Weighted clusters for a compass–Γ-type model on the frustrated bilayer kagome lattice, K = (−1, −1, −1), Γ = 0.5

Spins 1/2 with Pauli matrices σ = (X, Y, Z) sit on the infinite frustrated bilayer kagome lattice. Its 2D cell has six sites (A1 to A6), and A3(−1,1) is A3 shifted by (−1,1) cells. Each cell's 27 bonds form three symmetry classes:
class 1, K₁ = −1: x-bonds A1–A3, A1–A3(−1,1), A1–A4, A1–A4(0,1), A2–A5, A2–A5(1,−1), A2–A6, A2–A6(1,0), A3–A4, A3–A4(1,0), A5–A6, A5–A6(0,1) (in a layer, making separate nets)
class 2, K₂ = −1: x-bonds A1–A5, A2–A3, A4–A6 (rungs, making dimers)
class 3, K₃ = −1: y-bonds A1–A2, A1–A2(−1,1), A1–A6, A1–A6(0,1), A2–A4, A2–A4(1,0), A3–A5, A3–A5(1,−1), A3–A6, A3–A6(1,0), A4–A5, A4–A5(0,−1) (diagonals between the layers, making a connected net)
H = Σ K σᵞᵢσᵞⱼ + Γ Σ (σᵅᵢσᵝⱼ + σᵝᵢσᵅⱼ) counts each bond once, with Γ = 0.5. Here γ is the bond's own axis, and α and β are the other two. Bound the ground-state energy per site, e.

Bounds are rounded outwards (lower ones down, upper ones up). Unless stated otherwise, gaps and percentages come from the printed numbers.

Let k₁, k₂, k₃ be the means of ⟨σᵞσᵞ⟩ over each class and g₁, g₂, g₃ those of ⟨σᵅσᵝ + σᵝσᵅ⟩ over each class. Then e = −2k₁ − 0.5 k₂ − 2k₃ + g₁ + 0.25 g₂ + g₃. One bond is diagonal in Bell states, with levels 1, 1, −2, 0. Term by term, e ≥ −(9/2) × 2 = −9.0000.

Any state bounds e from above. These repeat a unit along the given cell vectors, perhaps with commuting or disjoint gates on top, so that interval arithmetic can evaluate them on the infinite lattice.
optimized unit | repeated by | e ≤
six unentangled spins | (1,0) (0,1) | −3.0974
six spins with 27 commuting gates exp(−iθSᶻSᶻ), one a bond, in local axes | (1,0) (0,1) | −3.3749
one 12-site cluster | (1,0) (1,−2) | −3.3052
one 16-site and one 8-site cluster joined by four 4-site and two 2-site gates | (2,0) (0,2) | −3.3787

For Anderson's cluster bound, spread one cell's total couplings, −12 for k₁, −3 for k₂, −12 for k₃, 6 for g₁, 1.5 for g₂ and 6 for g₃, over the matching terms in a cluster, to make an operator W. Averaged over its symmetry copies, ⟨W⟩ = 6e in the ground state, so e ≥ λ/6 for its lowest eigenvalue λ. The weights can be tuned, and other terms added with weights that cancel over equivalent places, since neither changes that average. These are five of 38 clusters tried with tuned weights, each the best trade-off of bound and simplicity in its size range, except IV, picked as a weaker contrast:
I, a 5-site simplex: A1, A2, A4, A5, A6
II, A1 with six of its nine neighbours: A1, A3(−1,1), A4(0,1), A5, A2(−1,1), A6(0,1), A3
III, A1 with seven of its nine neighbours: A1, A3(−1,1), A4(0,1), A5, A2(−1,1), A6(0,1), A3, A2
IV, a tetrahedron with four of its ten neighbours: A1, A2, A3, A5, A4(1,0), A4(0,1), A6(1,0), A6(0,1)
V, a class-2 bond with its eight neighbours: A1, A5, A2, A3, A4, A6, A4(0,1), A6(0,1), A2(−1,1), A3(−1,1)

The table has certified lower bounds on e, with the number of free weights in brackets. The gap is from a row's best bound to the best trial state's energy, relative to that energy's magnitude, 3.3787.
cluster | sites | bonds by class | equal weights | tuned weights | added pair terms | added four-site terms | gap | seconds
I | 5 | 4+2+4 | −4.0368 | −4.0066 (6) | −3.9096 (33) | −3.9096 (114) | 16% | 0.3
II | 7 | 7+3+7 | −3.7841 | −3.7597 (28) | −3.6549 (161)* | not run | 8.2% | 23
III | 8 | 8+4+8 | −3.7529 | −3.6925 (18) | −3.6066 (99)* | not run | 6.7% | 38
IV | 8 | 6+4+6 | −4.0770 | −3.9818 (6) | −3.9582 (33) | not run | 17% | 1
V | 10 | 12+5+12 | −3.6441 | −3.5720 (6) | −3.4678 (27) | not run | 2.6% | 3
A * marks a search that stopped early. On V, tuned weights close 27% of the gap from −3.6441 and added pair terms 39%. The 7 sites of II beat the 8 of IV by 0.3033.

Number the sites of V from 1 to 10. Each row's terms share its weight evenly.
for | terms | equal weight | mean in a ground state of that W | tuned weight
k₁ | 1–4, 1–5, 1–7, 1–10, 2–3, 2–6, 2–8, 2–9 | −8 | 0.506 | −9.6
k₁ | 3–6, 4–5, 7–10, 8–9 | −4 | 0.569 | −2.4
k₂ | 1–2 | −0.6 | 0.361 | −2.4
k₂ | 3–4, 5–6, 7–8, 9–10 | −2.4 | 0.420 | −0.6
k₃ | 1–3, 1–6, 1–8, 1–9, 2–4, 2–5, 2–7, 2–10 | −8 | 0.349 | −9.7
k₃ | 3–5, 4–6, 7–9, 8–10 | −4 | 0.428 | −2.3
g₁ | 1–4, 1–5, 1–7, 1–10, 2–3, 2–6, 2–8, 2–9 | 4 | −0.645 | 5.4
g₁ | 3–6, 4–5, 7–10, 8–9 | 2 | −0.847 | 0.6
g₂ | 1–2 | 0.3 | −0.518 | 0.7
g₂ | 3–4, 5–6, 7–8, 9–10 | 1.2 | −0.635 | 0.8
g₃ | 1–3, 1–6, 1–8, 1–9, 2–4, 2–5, 2–7, 2–10 | 4 | −0.732 | 5.2
g₃ | 3–5, 4–6, 7–9, 8–10 | 2 | −0.843 | 0.8
Equal weights let g₁ be −0.847 on 3–6 but −0.645 on the equivalent 1–4. Tuning gives these two terms the weights 0.15 and 0.68, and both means become −0.675 in a mixture of the tuned W's lowest states. With these rounded weights, interval Cholesky factorization proves W ≥ −21.4321, so e ≥ −3.5721. The table's −3.5720 comes from a separate certificate, with the weights tuned to seven decimals.

That optimum still tells apart operators that the lattice makes equivalent. Added terms equalize the sets (a), (b) and (c) in turn, each the best of up to four tried, using three of the 21 further free weights.
set | added terms | mean just before its turn | weight
(a) | Y₁Y₂ | 0.171 | −3.9
(a) | Y₃Y₄, Y₅Y₆, Y₇Y₈, Y₉Y₁₀ | 0.275 | 3.9
(b) | Z₁Z₂ | 0.059 | −2.7
(b) | Z₃Z₄, Z₅Z₆, Z₇Z₈, Z₉Z₁₀ | 0.196 | 2.7
(c) | X₁Y₂, Y₁X₂ | 0.229 | −1.9
(c) | X₃Y₄, Y₃X₄, X₅Y₆, Y₅X₆, X₇Y₈, Y₇X₈, X₉Y₁₀, Y₉X₁₀ | 0.304 | 1.9
The twelve earlier weights are now −12.5, 0.5, −4.4, 1.4, −9, −3, 5.6, 0.4, 1.7, −0.2, 7.3, −1.3. With this rounding, W ≥ −21.0054, so e ≥ −3.5009, a gain of 0.0712. With unrounded weights, the three steps bring 16.7%, 66.6% and 16.7% of the gain. The table's −3.4678 comes from a separate certificate, with all 27 free weights tuned to seven decimals.

The best lower bound is the table's entry for V with added pair terms, whose certificate isn't printed. So −3.4678 ≤ e ≤ −3.3787, which is 0.2813 to 0.3704 below the unentangled state's −3.0974.
uncertified mean | optimum of cluster V | best trial state | difference × coefficient in e
k₁ | 0.5210 | 0.5119 | 0.0182
k₂ | 0.4696 | 0.5229 | −0.0267
k₃ | 0.3556 | 0.3221 | 0.0670
g₁ | −0.6149 | −0.5775 | 0.0374
g₂ | −0.6065 | −0.6442 | −0.0094
g₃ | −0.7134 | −0.7106 | 0.0028
The last column adds up to 0.0893, which differs from cluster V's gap of 0.0891 owing to rounding.

Retuning cluster III, without added terms, at other values of Γ gives these bounds, beside some of its uncertified means:
Γ | e ≥ | g₁ | g₂ | g₃
−0.1 | −2.7327 | 0.16 | 0.14 | 0.24
0.1 | −2.7327 | −0.17 | −0.14 | −0.24
0.3 | −3.0897 | −0.53 | −0.44 | −0.65
0.7 | −4.3784 | −0.77 | −0.62 | −0.83
0.9 | −5.0914 | −0.80 | −0.64 | −0.84
1.3 | −6.5482 | −0.82 | −0.66 | −0.85
Used as a trial state at another Γ, the original ground state has energy e + (2g₁ + 0.5 g₂ + 2g₃)(Γ − 0.5), which can't be below that row's bound. Since e ≤ −3.3787, Γ = 1.3 gives 2g₁ + 0.5 g₂ + 2g₃ ≥ (−6.5482 + 3.3787)/0.8 ≥ −3.962 and Γ = 0.1 gives 2g₁ + 0.5 g₂ + 2g₃ ≤ (−2.7327 + 3.3787)/(−0.4) ≤ −1.615.